Handy–Bessis bounds for a superconducting island with Josephson energy −8 cos φ + 3 cos 2φ

A superconducting island has H = 4n² + V in units of its charging energy e²/2C, with V = −8 cos φ + 3 cos 2φ. The phase φ has period 2π, and n = −i d/dφ counts Cooper pairs, with no cut-off. V has local minima of −5.67 at φ ≈ ±0.841; a local maximum of −5.00 at φ = 0; a local maximum of 11.0 at φ = π. Bound the lowest level, E₀.

Bounds, including derived ones, are rounded outwards (lower ones down, upper ones up). Widths come from the printed numbers.

The lowest state has no node, so cₜ = ∫ψ cos tφ dφ are the moments of a positive measure. For a test function h, (H − E)h = R with
  R = −4h″ + (−8 cos φ + 3 cos 2φ − E)h.
At E = E₀, ∫Rψ dφ = 0. Taking h = cos tφ gives
  1.5cₜ₊₂ − 4cₜ₊₁ + [4t² − E]cₜ − 4cₜ₋₁ + 1.5cₜ₋₂ = 0
With c₀ = 1, in terms of E and c₁,
  c₂ = (E + 8c₁)/3
  c₃ = (24 + 8E + 31c₁ + 6Ec₁)/9
  c₄ = (165 − 32E + 6E² − 448c₁ + 96Ec₁)/27
  c₅ = (−3864 − 1768E + 96E² − 9785c₁ − 342Ec₁ + 36E²c₁)/81
  c₆ = (−92544 − 371E − 1728E² + 36E³ + 95336c₁ − 41856Ec₁ + 864E²c₁)/243

Their Toeplitz matrix must be positive. Where that fails, some h has R > 0, which the integral above forbids at E₀. At E = −4.6,
  h = 1500 + 1000 cos φ + cos 2φ
  h″ = −1000 cos φ − 4 cos 2φ
  R = 2901.5 − 1904 cos φ + 520.6 cos 2φ + 1496 cos 3φ + 1.5 cos 4φ
R is positive, with minimum 170 at φ ≈ ±0.998. As h > 0 too, the local energy E + R/h exceeds E, and E₀ > −4.6 (Barta).
At E = −3.59,
  h = 610 + 540 cos φ + 15 cos 2φ − 20 cos 3φ − cos 4φ
  h″ = −540 cos φ − 60 cos 2φ + 180 cos 3φ + 16 cos 4φ
  R = 52.4 − 61.4 cos φ + 42.35 cos 2φ − 37.8 cos 3φ + 34.91 cos 4φ − 26 cos 5φ − 1.5 cos 6φ
R is positive, with minimum 3.0 at φ = 0. Also h > 0, so E₀ > −3.59.
At E = −2.3,
  h = −70 − 100 cos φ − cos 2φ
  h″ = 100 cos φ + 4 cos 2φ
  R = 237.5 − 216 cos φ + 171.7 cos 2φ − 146 cos 3φ − 1.5 cos 4φ
R is positive, with minimum 39 at φ ≈ ±1.78. Here h changes sign at φ ≈ ±2.35. Kept only where h < 0, so that hR < 0, the test function is a trial state of energy below E, so E₀ < −2.3.
At E = −3.53,
  h = −609 − 555 cos φ − 16 cos 2φ + 20 cos 3φ + cos 4φ
  h″ = 555 cos φ + 64 cos 2φ − 180 cos 3φ − 16 cos 4φ
  R = 46.23 − 45.65 cos φ + 2.02 cos 2φ + 18.1 cos 3φ − 36.47 cos 4φ + 26 cos 5φ + 1.5 cos 6φ
R is positive, with minimum 0.94 at φ ≈ ±0.448. Here h < 0, so the local energy E + R/h is below E, and E₀ < −3.53.
The table has the best bounds found as more moments are used, each with an exactly checked h. Diagonalization guides the search for E. The interval's width is relative to the first excitation energy, E₁ − E₀ ≈ 4.96.

moments up to | largest parity block | E₀ | width | seconds
harmonic 2 | 2 | [−5.7, 11.1] | 3.4 | 0.03
harmonic 4 | 3 | [−4.4, −2.7] | 0.34 | 0.03
harmonic 6 | 4 | [−3.584, −3.535] | 0.0099 | 0.03
harmonic 8 | 5 | [−3.55995, −3.55942] | 1.1×10⁻⁴ | 0.04
harmonic 10 | 6 | [−3.5596826, −3.5596797] | 5.8×10⁻⁷ | 0.05
harmonic 12 | 7 | [−3.55968113, −3.55968111] | 4.0×10⁻⁹ | 0.06

Perturbation theory about the free island multiplies its lowest state by 1 + h₁ + h₂ + …, with
  h₁ = (32 cos φ − 3 cos 2φ)/16
  h₂ = (−5760 cos φ + 3072 cos 2φ − 640 cos 3φ + 27 cos 4φ)/6144
Its partial sums, of the terms as rounded, compare with the best bounds on E₀ as follows.

order | energy term | sum | (sum − nearer bound)/(E₁ − E₀)
0 and 1 | 0 | 0 | 0.72
2 | −265/32 ≈ −8.281 | −8.281 | −0.95
3 | 4.5 | −3.781 | −0.045
4 | ≈ 12.754 | 8.973 | 2.5
5 | ≈ −22.489 | −13.516 | −2.0
6 | ≈ −33.667 | −47.183 | −8.8

Let E* be the lowest level for V = −4 cos φ + 3 cos 2φ. With test functions h,
  R = −4h″ + (−4 cos φ + 3 cos 2φ − E)h
  1.5cₜ₊₂ − 2cₜ₊₁ + [4t² − E]cₜ − 2cₜ₋₁ + 1.5cₜ₋₂ = 0
  c₂ = (E + 4c₁)/3
  c₃ = (12 + 4E − 17c₁ + 6Ec₁)/9
  c₄ = (21 − 80E + 6E² − 416c₁ + 48Ec₁)/27
At E = −1.34,
  h = 548 + 304 cos φ − 60 cos 2φ − 16 cos 3φ + cos 4φ
  h″ = −304 cos φ + 240 cos 2φ + 144 cos 3φ − 16 cos 4φ
  R = 36.32 − 16.64 cos φ + 29.1 cos 2φ − 23.44 cos 3φ + 7.34 cos 4φ − 26 cos 5φ + 1.5 cos 6φ
R is positive, with minimum 1.8 at φ ≈ ±1.33. Also h > 0, so E* > −1.34.
At E = −1.24,
  h = −690 − 390 cos φ + 78 cos 2φ + 20 cos 3φ − cos 4φ
  h″ = 390 cos φ − 312 cos 2φ − 180 cos 3φ + 16 cos 4φ
  R = 41.4 + 5.4 cos φ + 13.22 cos 2φ + 5.8 cos 3φ + 11.76 cos 4φ + 32 cos 5φ − 1.5 cos 6φ
R is positive, with minimum 4.2 at φ ≈ ±1.93. Here h < 0, so the local energy E + R/h is below E, and E* < −1.24.
Moments up to harmonic 12 put E* in [−1.29236048, −1.29236043], and E* − E₀ in [2.26732063, 2.26732070].